Building Bazley's bound for ¹Σ⁺, ³Σ⁺ and ³Π in LiHeH₂⁵⁺ (line, R = 1.25 bohr)

Two electrons move in the continuum around fixed nuclei: H(1), Li, He and H(2) lie on a line in that order, with spacing R, where R = 1.25. In atomic units Ĥ = h₁ + h₂ + 1/r₁₂, with h = −∇²/2 − 1/r_H(1) − 3/r_Li − 2/r_He − 1/r_H(2). Energies omit the nuclear repulsion, 2/1.25 + 3/1.25 + 6/1.25 + 2/2.5 + 3/2.5 + 1/3.75 ≈ 11.067. The point group is C∞v, of whose rotations about the z axis only multiples of 45° are used to sort the states. In each of the sectors ¹Σ⁺ (totally symmetric), ³Σ⁺ and ³Π (transforming like x), the levels are E₀ ≤ E₁ ≤ …, with each multiplet counted once. Which configurations carry the lower bound on E₀?

Bounds are rounded outwards (lower ones down, upper ones up). Gaps and percentages come from the printed numbers.

The states of h below −1.12 are counted by the eigenvalues above 1 of its Birman–Schwinger kernel. Expanding that in 2024 Sturmians, with a bound on the rest, shows that eigenvalue number 31 is at most 0.981, so there are only 30: 10×σ + 6×π + 3×δ + φ. Gaussian orbitals |i⟩ approximate those, and 4×σ + 2×π more, marked °, allow for correlation. Bounds on their residuals prove h ≥ Σ eᵢ|i⟩⟨i| − 1.12(1 − P), where P projects on all 38. These are the main ones used below, with their radius about the centre of charge, their mean inverse distance from each kind of centre (which shows where they sit) and their e:

orbital | √⟨r²⟩ | ⟨1/r_H(1)⟩ | ⟨1/r_Li⟩ | ⟨1/r_He⟩ | ⟨1/r_H(2)⟩ | e
1σ | 0.754 | 0.77 | 2.91 | 0.90 | 0.42 | −7.359
2σ | 1.04 | 0.47 | 1.01 | 2.11 | 0.77 | −5.253
3σ | 1.80 | 1.27 | 0.93 | 0.57 | 0.46 | −3.455
1π | 1.37 | 0.55 | 0.92 | 0.76 | 0.45 | −3.404
4σ | 2.0 | 0.44 | 0.74 | 0.78 | 1.14 | −2.940
5σ | 1.9 | 0.55 | 0.63 | 0.82 | 0.48 | −2.634
2π | 1.9 | 0.51 | 0.63 | 0.67 | 0.53 | −2.435
3π | 2.7 | 0.42 | 0.52 | 0.46 | 0.35 | −1.877
6σ | 3.0 | 0.56 | 0.54 | 0.43 | 0.40 | −1.794
8σ | 3.2 | 0.36 | 0.53 | 0.46 | 0.42 | −1.600
6π | 4.6 | 0.27 | 0.32 | 0.29 | 0.24 | −1.159
11σ° | 2.1 | 1.08 | 1.23 | 0.56 | 0.57 | −0.927
13σ° | 1.9 | 0.58 | 2.28 | 1.19 | 0.48 | −0.691
8π° | 2.3 | 0.51 | 1.18 | 0.77 | 0.40 | −0.319
14σ° | 2.3 | 1.11 | 1.09 | 0.98 | 0.84 | −0.296

Without repulsion a configuration has its bare energy, the sum of its e. A state with an electron outside P is only known to lie above −7.359 − 1.12 = −8.479, a ceiling on every bound from these orbitals. Bazley's projection restores part of the repulsion: by Cauchy–Schwarz, 1/r₁₂ is at least the operator that is (Q r₁₂ Q)⁻¹ on a set Q of configurations and 0 elsewhere, so that replacement lowers every level. A bound is set either by an eigenvalue of the matrix inside Q or by something left outside. Q starts from the lowest configuration. Each later step adds the lowest one outside if that holds the bound down, and otherwise the one that gains most at that step. The first few give a certificate: with their bare energies D on a diagonal and a rounded matrix M ≥ Q r₁₂ Q, completing squares in D + M⁻¹ − x leaves as many negative ones as there are eigenvalues below x. That is done with the exact M⁻¹ and shown rounded, without terms under 0.0005, and rounding M and x can leave it a little below the table's row for the same configurations. The conclusions use each table's last row, and not these short certificates.

¹Σ⁺ has 14·15/2 (σ⊗σ) + 8·9/2 (π⊗π) + 3·4/2 (δ⊗δ) + 1·2/2 (φ⊗φ) = 148 configurations. From above, 256 correlated Gaussians give −13.0889, which leaves 1.6291 to recover from bare (1σ)².

added to Q | its bare energy | bound set by | E₀ ≥ | recovered
(1σ)² | −7.359 − 7.359 = −14.718 | Q's matrix | −13.408 | 80.4%
1σ 3σ | −7.359 − 3.455 = −10.814 | Q's matrix | −13.381 | 82.1%
1σ 2σ | −7.359 − 5.253 = −12.612 | Q's matrix | −13.361 | 83.3%
1σ 4σ | −7.359 − 2.940 = −10.299 | Q's matrix | −13.346 | 84.2%
1σ 13σ° | −7.359 − 0.691 = −8.050 | Q's matrix | −13.333 | 85.0%
1σ 8σ | −7.359 − 1.600 = −8.959 | Q's matrix | −13.319 | 85.9%
1σ 11σ° | −7.359 − 0.927 = −8.286 | Q's matrix | −13.309 | 86.5%
all 148 |  | Q's matrix | −13.209 | 92.6%

For the first three, with x = −13.363:

rows of M | rows of M⁻¹, to four decimals | diagonal of D + M⁻¹ − x
0.764  −0.172  −0.184 | 1.3834  0.1354  0.1825 | 0.0284
−0.172  1.529  0.169 | 0.1354  0.6771  −0.0705 | 3.2261
−0.184  0.169  1.269 | 0.1825  −0.0705  0.8239 | 1.5749

The quadratic form is about 3.226(v₂ + 0.042v₁ − 0.022v₃)² + 1.573(v₃ + 0.118v₁)² + 0.0008v₁². Outside Q nothing is below (2σ)² at −10.506, so E₀ ≥ −13.363, against the table's −13.361.

³Σ⁺ has 14·13/2 (σ⊗σ) + 8·7/2 (π⊗π) + 3·2/2 (δ⊗δ) = 122 configurations. From above, 256 correlated Gaussians give −11.8470, which leaves 0.7650 to recover from bare 1σ 2σ.

added to Q | its bare energy | bound set by | E₀ ≥ | recovered
1σ 2σ | −7.359 − 5.253 = −12.612 | Q's matrix | −11.929 | 89.3%
2σ 3σ | −5.253 − 3.455 = −8.708 | Q's matrix | −11.916 | 91.0%
1σ 4σ | −7.359 − 2.940 = −10.299 | Q's matrix | −11.905 | 92.4%
2σ 6σ | −5.253 − 1.794 = −7.047 | Q's matrix | −11.902 | 92.8%
2σ 11σ° | −5.253 − 0.927 = −6.180 | Q's matrix | −11.899 | 93.2%
2σ 14σ° | −5.253 − 0.296 = −5.549 | Q's matrix | −11.896 | 93.6%
1σ 3σ | −7.359 − 3.455 = −10.814 | Q's matrix | −11.894 | 93.9%
all 122 |  | Q's matrix | −11.870 | 97.0%

For the first three, with x = −11.906:

rows of M | rows of M⁻¹, to four decimals | diagonal of D + M⁻¹ − x
1.464  −0.260  −0.267 | 0.7117  0.0760  0.0828 | 0.0057
−0.260  2.272  0.149 | 0.0760  0.4503  −0.0217 | 3.6483
−0.267  0.149  2.159 | 0.0828  −0.0217  0.4749 | 2.0819

The quadratic form is about 3.648(v₂ + 0.021v₁ − 0.006v₃)² + 2.082(v₃ + 0.040v₁)² + 0.0007v₁². Outside Q nothing is below 1σ 3σ at −10.814, so E₀ ≥ −11.906, against the table's −11.905.

³Π has 14·8 (σ⊗π) + 8·3 (π⊗δ) + 3·1 (δ⊗φ) = 139 configurations. From above, 256 correlated Gaussians give −9.9962, which leaves 0.7668 to recover from bare 1σ 1π.

added to Q | its bare energy | bound set by | E₀ ≥ | recovered
1σ 1π | −7.359 − 3.404 = −10.763 | Q's matrix | −10.080 | 89.1%
1σ 3π | −7.359 − 1.877 = −9.236 | Q's matrix | −10.065 | 91.0%
1σ 8π° | −7.359 − 0.319 = −7.678 | Q's matrix | −10.060 | 91.7%
1σ 6π | −7.359 − 1.159 = −8.518 | Q's matrix | −10.053 | 92.6%
3σ 1π | −3.455 − 3.404 = −6.859 | Q's matrix | −10.048 | 93.2%
2σ 2π | −5.253 − 2.435 = −7.688 | Q's matrix | −10.046 | 93.5%
1π 5σ | −3.404 − 2.634 = −6.038 | Q's matrix | −10.043 | 93.9%
all 139 |  | Q's matrix | −10.015 | 97.5%

For the first three, with x = −10.061:

rows of M | rows of M⁻¹, to four decimals | diagonal of D + M⁻¹ − x
1.464  −0.353  −0.120 | 0.7134  0.1041  0.0636 | 0.0114
−0.353  2.616  −0.324 | 0.1041  0.4058  0.0768 | 1.2308
−0.120  −0.324  1.876 | 0.0636  0.0768  0.5504 | 2.9334

The quadratic form is about 2.933(v₃ + 0.022v₁ + 0.026v₂)² + 1.229(v₂ + 0.083v₁)² + 0.0015v₁². Outside Q nothing is below 1σ 2π at −9.794, so E₀ ≥ −10.061, against the table's −10.060.

Taking out of the full Q every configuration with an orbital of one symmetry lowers the bounds by:

orbitals | ¹Σ⁺ | ³Σ⁺ | ³Π
σ | 1.509 (to bare (1σ)²) | 0.742 (to bare 1σ 2σ) | 0.748 (to bare 1σ 1π)
π | 0.036 | 0.004 | 0.748 (to bare 1σ 1π)
δ | under 0.001 | under 0.001 | 0.004
φ | under 0.001 | unused | under 0.001

The full bounds took 34 s. In the vector that attains each (uncertified), the slack comes from the projected repulsion and from replacing h by e. Those two parts reach from the unrounded bound up to that vector's own true energy, and so need not add up to the gap to the Gaussians' upper bound. That gap is also given relative to the ionization energy (the ion's ground energy, from a separate trial function, less this level's upper bound: −7.355 + 13.088 = 5.733 for ¹Σ⁺, −7.355 + 11.847 = 4.492 for ³Σ⁺, −7.355 + 9.996 = 2.641 for ³Π).

sector | leading weights | true − projected repulsion | ⟨h₁ + h₂⟩ − bare | gap
¹Σ⁺ | (1σ)² 0.963, 1σ 2σ 0.025, 1σ 3σ 0.0046 | 1.5284 − 1.4016 = 0.1268 | 0.0120 | 0.1201 (2.1%)
³Σ⁺ | 1σ 2σ 0.994, 1σ 4σ 0.0025, 1σ 3σ 0.00098 | 0.7384 − 0.7266 = 0.0118 | 0.0117 | 0.0230 (0.51%)
³Π | 1σ 1π 0.976, 1σ 3π 0.011, 1σ 2π 0.0086 | 0.7254 − 0.7110 = 0.0144 | 0.0072 | 0.0188 (0.71%)